Rydberg blockade on a 15-site patch of the maple-leaf lattice, at detuning Δ = −1

15 atoms sit on a triangular grid of spacing 1 (dots are empty):
 .   .   1   2
   3   4   5   6
 7   8   .   9
  10  11  12  13
 .   .  14  15
A radius of 1.9 blockades 45 pairs. No such pair may be doubly excited. In units of half the Rabi frequency, H = −Σ σˣᵢ − Δk on the allowed configurations, where k counts excited atoms and Δ = −1. Bound the lowest energy E₀.

Bounds, including those on Hψ/ψ, ⟨k⟩ and the cliques' levels, are rounded outwards (lower ones down, upper ones up). Widths come from the printed bounds.

Keeping the blockade only inside the cliques {1,2,5,6}, {3,4,7,8}, {9,12,13,15}, {10,11,14} enlarges the space, which can only lower the energy. Each clique is then a superatom whose drive grows as √size, with lowest level −(−1 + √(1 + 4×4))/2 > −1.562 and −(−1 + √(1 + 4×3))/2 > −1.303, so E₀ ≥ −3×1.562 − 1.303 = −5.989.

Off-diagonal elements are ≤ 0, so E₀ ≥ min Hψ/ψ for any ψ > 0 (Barta). The N(k) configurations with k excitations leave at most F(k) atoms free to be excited. Take ψ = 0.4ᵏ. Then Hψ/ψ (last column) is lowest for an excited set that leaves the most free:
k | N | such a set | its free atoms | F | −k/0.4 + k − 0.4F ≥
0 | 1 | {} | {1…15} | 15 | −6
1 | 15 | {1} | {7…15} | 9 | −5.1
2 | 60 | {1,7} | {9,12,13,14,15} | 5 | −5
3 | 63 | {1,9,14} | {7,8} | 2 | −5.3
4 | 6 | {1,7,9,14} | {} | 0 | −6
So this ψ gives E₀ ≥ −6.00. From above, ψ = 0.35ᵏ weights the rows by N×0.1225ᵏ ≈ 1, 1.84, 0.900, 0.116, 0.00135. The unrounded weights give ⟨k⟩ ≥ 1.0352, so E₀ ≤ −(−1 + 2/0.35)⟨k⟩ ≤ −4.88.

Now let ψ be any function of k. Barta gives E₀ ≥ −5.28 if every ratio r(k) = ψ(k+1)/ψ(k) has F(k)r(k) ≤ 5.28 + k − k/r(k−1). Rounding each down:
  r(0) = 5.28/15 → 0.352
  r(1) = (5.28 + 1 − 1/0.352)/9 → 0.382
  r(2) = (5.28 + 2 − 2/0.382)/5 → 0.408
  r(3) = (5.28 + 3 − 3/0.408)/2 → 0.463
and finally 5.28 + 4 − 4/0.463 ≈ 0.64 ≥ 0. This is a tridiagonal eigenproblem with squared off-diagonals (k+1)F(k) = 15, 18, 15, 8. Rayleigh's upper bound replaces F(k) by its mean (k+1)N(k+1)/N(k), giving 15, 2²×60/15 ≈ 16.0, 3²×63/60 ≈ 9.45, 4²×6/63 ≈ 1.52.

Or each excited atom brings its own factor:
atoms | neighbours | factor | true occupation ≈
1, 3, 6, 10, 13, 14 | 1: {2…6} | 0.43 | 0.08
2, 7, 15 | 2: {1,4,5,6,9} | 0.34 | 0.09
5, 8, 12 | 5: {1,2,4,6,8,9,12} | 0.34 | 0.06
4, 9, 11 | 4: {1,2,3,5,7,8,9,11} | 0.43 | 0.04
Of the 145 configurations, none is worse than the first of these three:
  {4,6,10,12} excited, none free: 4 − 3/0.43 − 1/0.34 ≥ −5.918
  {2,3,11,13} excited, none free: 4 − 1/0.34 − 3/0.43 ≥ −5.918
  none excited, all free: −9×0.43 − 6×0.34 ≥ −5.910
So E₀ ≥ −5.918, against −6.00 with one factor.

Barta's and Rayleigh's bounds, each optimized separately, with parameters counted after symmetry and widths relative to the 4.9213 that driving provably gains:
  ψ(k), from the two tridiagonal eigenvalues (4 parameters): [−5.2735, −4.8906], 7.8%
  a factor per excited atom (4 parameters): [−5.9105, −4.9090], 20%
  × a function of k (7 parameters): [−5.1368, −4.9144], 4.5%
  × a factor per free atom (11 parameters): [−4.9467, −4.9211], 0.52%
  × pair factors at distance 2 in the blockade graph (19 parameters): [−4.9281, −4.9212], 0.14%
  eigenvector (all 145 configurations): [−4.9214, −4.9213]

Eigenvectors also give E₀ ≥ −4.6716 at Δ = −1.25 and −5.1906 at −0.75. By concavity in Δ, the ground state's ⟨k⟩ lies between 4(4.9213 − 4.6716) = 0.9988 and 4(5.1906 − 4.9213) = 1.0772.